A four-state model of the C–Zn midpoint density in H₃CZnH, bounded by hand

H₃CZnH has C–Zn–H′ in that order along the threefold axis z, and one H in the yz plane. It has C–H = 1.10 Å, C–Zn = 1.95 Å, Zn–H′ = 1.55 Å and ∠HCZn = 111°. Take the Coulomb Hamiltonian Ĥ of 8 electrons (32 more are frozen) in 7 orbitals: 5e⁴ 9a₁² 10a₁² of Hartree–Fock (RHF) in cc-pVDZ, and the span of their 3 most occupied MP2 natural virtuals. A is the C–Zn midpoint density, the density of all electrons halfway between those nuclei (in a₀⁻³).

Keep only the RHF determinant Φ and the normalized parts 5e² → 6e² of ĤΦ, 5e 10a₁ → 11a₁ 6e of ĤΦ and 10a₁² → 11a₁² of ĤΦ. In that order, rounding defines a finite model. With rows separated by semicolons, the energy above Φ's, in 0.01 Eh, is
H = [0, 18, 13, 9; 18, 164, 12, 0; 13, 12, 156, 12; 9, 0, 12, 111],
and A = 0.11669 + 0.001B, with
B = [0, 0, 0, 0; 0, 0, 0, 0; 0, 0, −29, 0; 0, 0, 0, −57].
Enclose ⟨B⟩ in the lowest eigenvector ψ of H, whose eigenvalue is E₀. Bounds are rounded outwards.

The bounds on s² and 2sΔ, and the second proof's energy U, are rounded up before they are used. Widths and the percentage come from the printed numbers.

Without its first row and column, H has Gershgorin discs that start at 164 − 12 = 152, 156 − 12 − 12 = 132 and 111 − 12 = 99. By interlacing, its second eigenvalue is at least β = 99. The discs of B give −57 ≤ B ≤ 0. A trial vector with mean energy U and variance σ² is within an angle of ψ whose sine s obeys s² ≤ σ²/(σ² + (β − U)²). If B has mean b and variance Δ² in it, splitting ψ along and across it gives b − 2sΔ − s²(b + 57) ≤ ⟨B⟩ ≤ b + 2sΔ + s²(0 − b).

Φ itself has U = b = 0, σ² = 18² + 13² + 9² = 574 and Δ² = 0. So s² ≤ 574/(574 + 99²) ≈ 0.0554, 2sΔ ≤ 0, and ⟨B⟩ lies in [−3.2, 0.0].

First-order perturbation theory gives (1, −18/164, −13/156, −9/111), and 20 times that rounds to v = (20, −2, −2, −2). Then v·v = 412, Hv = (−80, 8, −100, −66) and Bv = (0, 0, 58, 114), so U = −1284/412 ≈ −3.1165, σ² = 20820/412 − U² ≈ 40.821, b = −344/412 ≈ −0.835 and Δ² = 16360/412 − b² ≈ 39.01. So s² ≤ 40.821/(40.821 + 102.117²) ≈ 0.00390, 2sΔ ≤ 0.781, and ⟨B⟩ lies in [−1.9, 0.0].

Correcting each entry but the first by its residual over H_ii − U gives (20, −2 − 1.8/167.1, −2 + 106.2/159.1, −2 + 72.2/114.1), and 5 times that rounds to v = (100, −10, −7, −7). Then v·v = 10198, Hv = (−334, 76, 4, 39) and Bv = (0, 0, 203, 399), so U = −34461/10198 ≈ −3.379192, σ² = 118869/10198 − U² ≈ 0.23717, b = −4214/10198 ≈ −0.413 and Δ² = 200410/10198 − b² ≈ 19.48. So s² ≤ 0.23717/(0.23717 + 102.379²) ≈ 2.27×10⁻⁵, 2sΔ ≤ 0.0421, and ⟨B⟩ lies in [−0.457, −0.371].

A second proof needs no gap. If H + λB − L is positive, its mean in ψ gives λ⟨B⟩ ≥ L − E₀ ≥ L − U, with U = −3.3791 from the last v. Each L is just under the lowest eigenvalue of H + λB, found numerically, at the best of 12 round λ of each sign. For λ = 0.1 and L = −3.4244 that matrix is [3.4244, 18, 13, 9; 18, 167.4244, 12, 0; 13, 12, 156.5244, 12; 9, 0, 12, 108.7244]. Eliminating from the last row up, exactly but shown rounded, leaves [2.6794, 18, 12.00666; 18, 167.4244, 12; 12.00666, 12, 155.19995], then [1.75053, 17.07165; 17.07165, 166.49656], and finally 1.75053 − 17.07165²/166.49656 ≈ 0.0001. All pivots are positive, so ⟨B⟩ ≥ (−3.4244 + 3.3791)/0.1 = −0.453.

For λ = −0.1 and L = −3.3405 that matrix is [3.3405, 18, 13, 9; 18, 167.3405, 12, 0; 13, 12, 162.2405, 12; 9, 0, 12, 120.0405]. Eliminating from the last row up, exactly but shown rounded, leaves [2.66573, 18, 12.1003; 18, 167.3405, 12; 12.1003, 12, 161.0409], then [1.75653, 17.09834; 17.09834, 166.44632], and finally 1.75653 − 17.09834²/166.44632 ≈ 9×10⁻⁵. All pivots are positive, so ⟨B⟩ ≤ (−3.3405 + 3.3791)/(−0.1) = −0.386.

The second proof's interval is 1.3 times narrower than the first proof's best. Together they put ⟨B⟩ in [−0.453, −0.386], and this model's ⟨A⟩ in [0.116237, 0.116304] a₀⁻³. Diagonalization (uncertified) gives E₀ = −3.3808, a second eigenvalue of 108.2 against β = 99, and ⟨B⟩ = −0.419, of whose size the width is 16%. With all ¹A′ states of these orbitals, ⟨A⟩ would be 0.1160; the bounds cover neither the truncation nor the rounding.